Whole electrons as constraints: Se₂⁺ as its bond stretches, (11e, 8o)

The bond length is set to r = 2.09, 4.2, 5.2 and 6.7 Å. At each point H is the Coulomb Hamiltonian of 11 electrons in the 8 active orbitals of a ²B₁u CASSCF/def2-SVP solution, with 28 inner orbitals (7 ag, 1 b₁g, 3 b₂g, 3 b₃g, 1 au, 7 b₁u, 3 b₂u, 3 b₃u) kept full. The orbitals are instead those of ²B₂g at 2.09 Å. This finite model is defined by its integrals in double precision, and its lower bounds say nothing about the continuum.

The active orbitals are rotated to diagonalize their Löwdin population on one side of the bond, A (Se1), assigned to A if that exceeds ½, and made natural within each side. At 6.7 Å, A has orbitals 1, 2, 3 and 4 of these (D2h labels; each is a mixture of the two symmetries shown):
1 (ag/b₁u): Se1 4sσ
2 (ag/b₁u): Se1 4pσ
3 (b₂g/b₃u): Se1 4pπ
4 (b₃g/b₂u): Se1 4pπ
5 (ag/b₁u): Se2 4sσ
6 (ag/b₁u): Se2 4pσ
7 (b₂g/b₃u): Se2 4pπ
8 (b₃g/b₂u): Se2 4pπ

E(r) is H's lowest doublet eigenvalue, in millihartree (mEh) from −4798.855 hartree, and the stretching energy is E(6.7 Å) − E(2.09 Å). Do the density-matrix lower bounds share out fractions of an electron, and what does it buy to forbid that?

Energy bounds are rounded outwards (lower ones down, upper ones up). The gaps and percentages that follow come from the printed numbers, and are rounded up where marked ≤.

⟨H⟩ is linear in the one- and two-electron density matrices (the moments), so its minimum under conditions that every state obeys is a lower bound, here certified in interval arithmetic. The minimizing moments are called the optimum. With annihilators a, occupations n = a†a and their total N, ⟨B†B⟩ ≥ 0 for any linear combination B of monomials aa (D), a†a† (Q) or a†a (G). For aaa (T1) or a†aa (T2), the three-electron terms cancel in ⟨B†B + BB†⟩ ≥ 0. T2′ is ⟨B†B + CC†⟩ ≥ 0, where C is of type a†aa and B adds single annihilators to it. The moments are averaged over the doublet (Ψ's below, too), and obey the sum rules ⟨S²⟩ = 3/4 and ⟨X(N − 11)⟩ = 0 for X = 1 or a†a.

A count K, meaning a sum of occupations with integer coefficients, has integer eigenvalues, so ⟨(K − j)(K − j − 1)⟩ ≥ 0 for every whole j. This cut is linear in the moments. It says that if ⟨K⟩ has the fractional part f, then K's variance is at least f(1 − f), where G only asks for 0.

Full CI gives a numerically exact trial state Ψ, and a stretching energy of 127.829 mEh. Each lower bound below is followed by its gap to the trial energy, as a share of that. N_A counts the active electrons on A, and is listed by its mean and variance (rounded and uncertified). A ! marks a variance that no state could have.
r | E ≤ | N_A in Ψ | E ≥ by DQG | its N_A | E ≥ by DQG+T1+T2′ | its N_A
2.09 Å | −0.387 | 5.500, 0.637 | −11.96 (9.1%) | 5.500, 0.577 | −1.760 (1.1%) | 5.500, 0.622
4.2 Å | 116.214 | 5.500, 0.250 | 66.8 (39%) | 5.500, 0.010 ! | 68.6 (37%) | 5.500, 0.007 !
5.2 Å | 124.387 | 5.500, 0.250 | 63.4 (48%) | 5.500, 0.001 ! | 64.0 (47%) | 5.500, 0.000 !
6.7 Å | 127.442 | 5.500, 0.250 | 58.7 (54%) | 5.500, 0.000 ! | 59.0 (54%) | 5.500, 0.000 !
So at 6.7 Å, DQG and DQG+T1+T2′ share the charge between the sides as no state or mixture of states could.

At 6.7 Å, Ψ has the leading weights |22112111⟩ 0.500, |21112211⟩ 0.500 (digits are occupations), and the mean occupations 2.00, 1.50, 1.00, 1.00, 2.00, 1.50, 1.00, 1.00. The DQG optimum has 2.00, 1.38, 1.06, 1.06, 2.00, 1.38, 1.06, 1.06. Another doublet lies within 1 mEh of Ψ, so a difference in occupations need not be an error. A search over coefficients 0 and ±1 now adds, at first one at a time, cuts that are violated by over 0.001 (n with no arrow counts both spins). Each line describes the optimum under the cuts above it, only the first few are shown, and a sum marked ≈ was taken before rounding. From DQG, each line's cut is the best of up to six tried, except an opening one for N_A.

From DQG, where E ≥ 58.7:
K = N_A = n₁ + n₂ + n₃ + n₄ has the mean 2.000 + 1.382 + 1.059 + 1.059 ≈ 5.500 and, from its terms' variances and covariances, the variance 0.000 + 0.236 + 0.055 + 0.055 + 2(0.000 + 0.000 + 0.000 − 0.114 − 0.114 + 0.055) ≈ 0.000, below 0.500×0.500 = 0.250 (in Ψ, 5.500 and 0.250). Imposing ⟨(K − 5)(K − 6)⟩ ≥ 0 gives E ≥ 127.390, with 99.9% of the gap closed.

From DQG+T1+T2′, where E ≥ 59.0:
K = N_A = n₁ + n₂ + n₃ + n₄ has the mean 5.500 and the variance 0.000, below 0.500×0.500 = 0.250 (in Ψ, 5.500 and 0.250). Imposing ⟨(K − 5)(K − 6)⟩ ≥ 0 gives E ≥ 127.441, with 99.999% of the gap closed.

At 4.2 Å, the orbitals are 1 [Se1 4sσ, ag/b₁u], 2 [Se1 4pσ, ag/b₁u], 3 [Se1 4pπ, b₂g/b₃u], 4 [Se1 4pπ, b₃g/b₂u], 5 [Se2 4sσ, ag/b₁u], 6 [Se2 4pσ, ag/b₁u], 7 [Se2 4pπ, b₂g/b₃u] and 8 [Se2 4pπ, b₃g/b₂u], with the first 4 on A. Ψ has the leading weights |22112111⟩ 0.499, |21112211⟩ 0.499, |21122210⟩ 0.00029, |21212201⟩ 0.00029, and the mean occupations 2.00, 1.50, 1.00, 1.00, 2.00, 1.50, 1.00, 1.00. The DQG optimum has 2.00, 1.39, 1.06, 1.06, 2.00, 1.39, 1.06, 1.06.

From DQG, where E ≥ 66.8:
K = N_A = n₁ + n₂ + n₃ + n₄ has the mean 1.999 + 1.387 + 1.057 + 1.057 ≈ 5.500 and, from its terms' variances and covariances, the variance 0.001 + 0.237 + 0.054 + 0.054 + 2(0.000 + 0.000 + 0.000 − 0.108 − 0.108 + 0.049) ≈ 0.010, below 0.500×0.500 = 0.250 (in Ψ, 5.500 and 0.250). Imposing ⟨(K − 5)(K − 6)⟩ ≥ 0 gives E ≥ 114.545, with 97% of the gap closed.
K = n₂ + n₆ has the mean 2.841 and the variance 0.001, below 0.841×0.159 = 0.134 (in Ψ, 3.000 and 0.000). Imposing ⟨(K − 2)(K − 3)⟩ ≥ 0 gives E ≥ 114.764, with 97% of the gap closed so far.

From DQG+T1+T2′, where E ≥ 68.6:
K = N_A = n₁ + n₂ + n₃ + n₄ has the mean 5.500 and the variance 0.007, below 0.500×0.500 = 0.250 (in Ψ, 5.500 and 0.250). Imposing ⟨(K − 5)(K − 6)⟩ ≥ 0 gives E ≥ 116.083, with 99.7% of the gap closed.
K = n₃ + n₄ + n₇ + n₈ − n₂ − n₆ has the mean 1.048 and the variance 0.009, below 0.048×0.952 = 0.046 (in Ψ, 1.000 and 0.000). Imposing ⟨(K − 1)(K − 2)⟩ ≥ 0 gains next to nothing.

The lower bounds after up to 17 such cuts each (at most 12 a round), with the share of each gap that the cut for N_A alone closes, and that all of them close (– if the search found none violated by over 0.001 at the start, or there was no gap):
r | DQG and cuts | N_A alone | all cuts | DQG+T1+T2′ and cuts | N_A alone | all cuts
2.09 Å | −11.67 (8.8%) | – | 2.5% | −1.760 (1.1%) | – | –
4.2 Å | 114.765 (1.1%) | 97% (E ≥ 114.545) | 97% | 116.101 (0.088%) | 99.7% (E ≥ 116.083) | 99.8%
5.2 Å | 124.000 (0.30%) | 99.3% (E ≥ 123.988) | 99.4% | 124.383 (0.0031%) | 99.99% (E ≥ 124.383) | 99.99%
6.7 Å | 127.390 (0.041%) | 99.9% (E ≥ 127.390) | 99.9% | 127.441 (≤ 0.00079%) | 99.999% (E ≥ 127.441) | 99.999%

At 6.7 Å, DQG with cuts (1 s, the whole search included) is tighter than DQG+T1+T2′ without (3.7 s). In this orbital space the stretching energy is at least 58.7 − (−0.387) = 59.087 mEh by DQG, and at least 127.441 − (−0.387) = 127.828 by DQG+T1+T2′ and cuts.